Lattice gas on the stretched triangular lattice, with V₁, V₂, V₃ and W

The infinite stretched triangular lattice consists of the integer points (x, y) with x + y even, with metric R² = x² + 5y². Each site has an occupation n = 0 or 1, and H = Σ V nᵢnⱼ + Σ W nᵢnⱼnₖ, counting each pair once, with couplings labelled by symmetry class. W acts on every image of the triangle (0,0), (2,0), (1,1) (2 per site).

class | R² | example | pairs per site
1 | 4 | (0,0) to (2,0) | 1
2 | 6 | (0,0) to (1,1) | 2
3 | 14 | (0,0) to (3,1) | 2

Bound the least energy per site E₀ at each density θ from 0 to 1, for (V₁, V₂, V₃, W) = (10, 2, 6, 1), (8, 1, 1, −1), (5, 4, 1, 1), (5, 3, 3, −2) and (6, 3, 2, 1).

With spatial averages θ = ⟨n⟩, P = ⟨nᵢnⱼ⟩ and T = ⟨nᵢnⱼnₖ⟩, the energy per site is E = V₁P₁ + 2V₂P₂ + 2V₃P₃ + 2WT. An inequality that holds in every state of a small cluster can be averaged over all the cluster's symmetry images. That makes it a linear constraint on these moments in any configuration, periodic or not. Below, a, b, c, … are the values on a cluster's sites, in order, and brackets give the classes of their pairs. Coexisting domains of two structures attain the chord between their points (θ, E). Kanamori's method proves a chord to be E₀ by writing E minus the chord as a sum of nonnegative terms.

For (10, 2, 6, 1), E = 10P₁ + 4P₂ + 12P₃ + 2T. A search of periodic cells suggests these structures, with moments (θ, P₁, P₂, P₃, T):
I: the empty lattice; (0, 0, 0, 0, 0); E = 0
II: particles only at (0,0), with periods (4,0), (2,2) (4-site cell); (1/4, 0, 0, 0, 0); E = 0
III: particles only where x ≡ 0, 1 mod 5 (5-site cell); (2/5, 0, 1/5, 0, 0); E = 4/5
IV: particles only where x ≡ 0, 1, 2 mod 6 (6-site cell); (1/2, 1/6, 1/3, 0, 1/6); E = 10/3
V: vacancies only where x ≡ 0, 1 mod 5 (5-site cell); (3/5, 1/5, 2/5, 1/5, 1/5); E = 32/5
VI: vacancies only at (0,0), with periods (4,0), (2,2) (4-site cell); (3/4, 1/2, 1/2, 1/2, 1/4); E = 27/2
VII: the full lattice; (1, 1, 1, 1, 1); E = 28

Chord I–II is exact, as E = 10P₁ + 4P₂ + 12P₃ + 2T ≥ 0.
On the parallelogram a (0,0), b (2,0), c (−1,1), d (1,1) [ab, cd in class 1; ac, ad, bd in 2; bc in 3], the integer N = a+b+c+d has ⟨N⟩ = 4θ and ⟨N²⟩ = 4θ + 4P₁ + 6P₂ + 2P₃, so (N−1)(N−2) ≥ 0 gives L₁ = 1 − 4θ + 2P₁ + 3P₂ + P₃ ≥ 0.
Chord II–III is exact, as E − ((16/3)θ − 4/3) = (4/3)L₁ + (22/3)P₁ + (32/3)P₃ + 2T ≥ 0.
On the triangle a (−2,0), b (0,0), c (1,1) [ab in 1; bc in 2; ac in 3], (a+b+c−1)(a+b+c−2) ≥ 0 gives L₂ = 1 − 3θ + P₁ + P₂ + P₃ ≥ 0.
On (0,0), (2,0), (1,1) [ab in class 1; abc in T], L₃ = ⟨ab(1−c)⟩ = P₁ − T ≥ 0.
On (0,0), (2,0), (1,1) [ac, bc in class 2; abc in T], L₄ = ⟨c(1−a)(1−b)⟩ = θ − 2P₂ + T ≥ 0.
Chord III–IV is exact, as E − ((76/3)θ − 28/3) = (28/3)L₂ + (2/3)L₃ + (8/3)L₄ + (8/3)P₃ ≥ 0.
On (0,0), (3,1) [in class 3], L₅ = ⟨(1−a)(1−b)⟩ = 1 − 2θ + P₃ ≥ 0.
Chord IV–V is exact, as E − ((92/3)θ − 12) = (28/3)L₂ + (2/3)L₃ + (8/3)L₄ + (8/3)L₅ ≥ 0.
On (0,0), (2,0) [in class 1], L₆ = ⟨(1−a)(1−b)⟩ = 1 − 2θ + P₁ ≥ 0.
On the sites of L₁, N = a+b+c+d has ⟨N⟩ = 4θ and ⟨N²⟩ = 4θ + 4P₁ + 6P₂ + 2P₃, so (N−2)(N−3) ≥ 0 gives L₇ = 3 − 8θ + 2P₁ + 3P₂ + P₃ ≥ 0.
Chord V–VI is exact, as E − ((142/3)θ − 22) = 2L₄ + (28/3)L₅ + (14/3)L₆ + (8/3)L₇ ≥ 0.
On (0,0), (1,1) [in class 2], L₈ = ⟨(1−a)(1−b)⟩ = 1 − 2θ + P₂ ≥ 0.
Chord VI–VII is exact, as E − (58θ − 30) = 2L₄ + 12L₅ + 10L₆ + 8L₈ ≥ 0.

So at chemical potential μ the ground state has θ = 1/4 for 0 < μ < 16/3, θ = 2/5 for 16/3 < μ < 76/3, θ = 1/2 for 76/3 < μ < 92/3, θ = 3/5 for 92/3 < μ < 142/3 and θ = 3/4 for 142/3 < μ < 58. A linear program at fixed θ also bounds E₀, starting from the range that the one-site moment leaves each term alone (Fréchet's inequalities). The table gives its bound at the θ of II, III, IV, V and VI as larger clusters are admitted, and the worst gap there, relative to the 436/125 by which III beats a random arrangement with the same θ, which has E = 536/125.

θ | 1/4 | 2/5 | 1/2 | 3/5 | 3/4 | gap
each term alone (Fréchet) | 0 | 0 | 0 | 26/5 | 27/2 | 96%
plus L on ≤ 3 sites | 0 | 4/5 | 10/3 | 32/5 | 27/2 | 0
plus L on ≤ 4 sites | 0 | 4/5 | 10/3 | 32/5 | 27/2 | 0

For (8, 1, 1, −1), E = 8P₁ + 2P₂ + 2P₃ − 2T. The candidates are:
I: θ = 0, E = 0
II: θ = 1/4, E = 0
III: θ = 2/5, E = 2/5
VIII: particles only where x − y ≡ 0 mod 4 (2-site cell); (1/2, 0, 1/4, 1/4, 0); E = 1
V: θ = 3/5, E = 12/5
VII: θ = 1, E = 10

Chord I–II is exact, as E = 2L₃ + 6P₁ + 2P₂ + 2P₃ ≥ 0.
Chord II–III is exact, as E − ((8/3)θ − 2/3) = (2/3)L₁ + 2L₃ + (14/3)P₁ + (4/3)P₃ ≥ 0.
Chord III–VIII is exact, as E − (6θ − 2) = 2L₂ + 2L₃ + 4P₁ ≥ 0.
Chord VIII–V is exact, as E − (14θ − 6) = 4L₃ + 2L₄ + 2L₇ ≥ 0.
On (0,0), (2,0), (1,1) [ab in 1; ac, bc in 2; abc in T], L₉ = ⟨(1−a)(1−b)(1−c)⟩ = 1 − 3θ + P₁ + 2P₂ − T ≥ 0.
Chord V–VII is exact, as E − (19θ − 9) = L₃ + 2L₅ + 6L₆ + L₉ ≥ 0.
So θ = 1/4 for 0 < μ < 8/3, θ = 2/5 for 8/3 < μ < 6, θ = 1/2 for 6 < μ < 14 and θ = 3/5 for 14 < μ < 19. At θ = 1/2 the linear program's bound, with Fréchet's inequalities always kept, drops from 1 to 0 without L₃. No other single L matters there.

For (5, 4, 1, 1), E = 5P₁ + 8P₂ + 2P₃ + 2T. The candidates are:
I: θ = 0, E = 0
II: θ = 1/4, E = 0
IX: particles only where x ≡ 0 mod 3 (3-site cell); (1/3, 0, 0, 1/3, 0); E = 2/3
VIII: θ = 1/2, E = 5/2
X: vacancies only where x ≡ 0 mod 3 (3-site cell); (2/3, 1/3, 1/3, 2/3, 0); E = 17/3
VI: θ = 3/4, E = 8
VII: θ = 1, E = 17

Chord I–II is exact, as E = 5P₁ + 8P₂ + 2P₃ + 2T ≥ 0.
Chord II–IX is exact, as E − (8θ − 2) = 2L₁ + P₁ + 2P₂ + 2T ≥ 0.
Chord IX–VIII is exact, as E − (11θ − 3) = 2L₁ + L₉ + 3T ≥ 0.
Chord VIII–X is exact, as E − (19θ − 7) = 2L₇ + L₉ + 3T ≥ 0.
Chord X–VI is exact, as E − (28θ − 13) = 2L₄ + L₆ + 2L₇ + 6L₈ ≥ 0.
Chord VI–VII is exact, as E − (36θ − 19) = 2L₄ + 2L₅ + 5L₆ + 12L₈ ≥ 0.
So θ = 1/4 for 0 < μ < 8, θ = 1/3 for 8 < μ < 11, θ = 1/2 for 11 < μ < 19, θ = 2/3 for 19 < μ < 28 and θ = 3/4 for 28 < μ < 36. At θ = 2/3 the linear program's bound drops from 17/3 to 5 without L₇. No other single L matters there.

For (5, 3, 3, −2), E = 5P₁ + 6P₂ + 6P₃ − 4T. The candidates are:
I: θ = 0, E = 0
II: θ = 1/4, E = 0
III: θ = 2/5, E = 6/5
IV: θ = 1/2, E = 13/6
V: θ = 3/5, E = 19/5
VII: θ = 1, E = 13

Chord I–II is exact, as E = 4L₃ + P₁ + 6P₂ + 6P₃ ≥ 0.
On the parallelogram a (0,0), b (2,0), c (−1,1), d (1,1) [ab, cd in 1; ac, ad, bd in 2; bc in 3; abd, acd in T], L₁₀ = ⟨abc + bcd(1−a) + (1−a)(1−b)(1−c)(1−d)⟩ = 1 − 4θ + 2P₁ + 3P₂ + P₃ − 2T ≥ 0.
Chord II–III is exact, as E − (8θ − 2) = (1/2)L₁ + L₃ + (3/2)L₁₀ + 4P₃ ≥ 0.
Chord III–IV is exact, as E − ((29/3)θ − 8/3) = L₂ + (2/3)L₃ + (5/3)L₁₀ + (10/3)P₃ ≥ 0.
Chord IV–V is exact, as E − ((49/3)θ − 6) = L₂ + (2/3)L₃ + (10/3)L₅ + (5/3)L₁₀ ≥ 0.
Chord V–VII is exact, as E − (23θ − 10) = L₃ + 6L₅ + L₆ + 3L₉ ≥ 0.
So θ = 1/4 for 0 < μ < 8, θ = 2/5 for 8 < μ < 29/3, θ = 1/2 for 29/3 < μ < 49/3 and θ = 3/5 for 49/3 < μ < 23. At θ = 1/2 the linear program's bound drops from 13/6 to 17/8 without L₂ and 7/4 without L₁₀. No other single L matters there.

For (6, 3, 2, 1), E = 6P₁ + 6P₂ + 4P₃ + 2T. The candidates are:
I: θ = 0, E = 0
II: θ = 1/4, E = 0
III: θ = 2/5, E = 6/5
VIII: θ = 1/2, E = 5/2
V: θ = 3/5, E = 24/5
VI: θ = 3/4, E = 17/2
VII: θ = 1, E = 18

Chord I–II is exact, as E = 6P₁ + 6P₂ + 4P₃ + 2T ≥ 0.
Chord II–III is exact, as E − (8θ − 2) = 2L₁ + 2P₁ + 2P₃ + 2T ≥ 0.
Chord III–VIII is exact, as E − (13θ − 4) = 2L₁ + 2L₂ + L₄ + T ≥ 0.
On the parallelogram a (0,0), b (2,0), c (−1,1), d (1,1) [ad in 2; bc in 3; abd, acd in T], L₁₁ = ⟨abcd + a(1−b)(1−c)(1−d) + (1−a)(1−b)(1−c)⟩ = 1 − 2θ − P₂ + P₃ + 2T ≥ 0.
Chord VIII–V is exact, as E − (23θ − 9) = L₃ + (5/2)L₇ + (3/2)L₁₁ ≥ 0.
Chord V–VI is exact, as E − ((74/3)θ − 10) = (4/3)L₄ + (2/3)L₅ + 3L₇ + (1/3)L₁₁ ≥ 0.
Chord VI–VII is exact, as E − (38θ − 20) = 2L₄ + 4L₅ + 6L₆ + 10L₈ ≥ 0.
So θ = 1/4 for 0 < μ < 8, θ = 2/5 for 8 < μ < 13, θ = 1/2 for 13 < μ < 23, θ = 3/5 for 23 < μ < 74/3 and θ = 3/4 for 74/3 < μ < 38.

The searches whose results were kept took 0.4 s.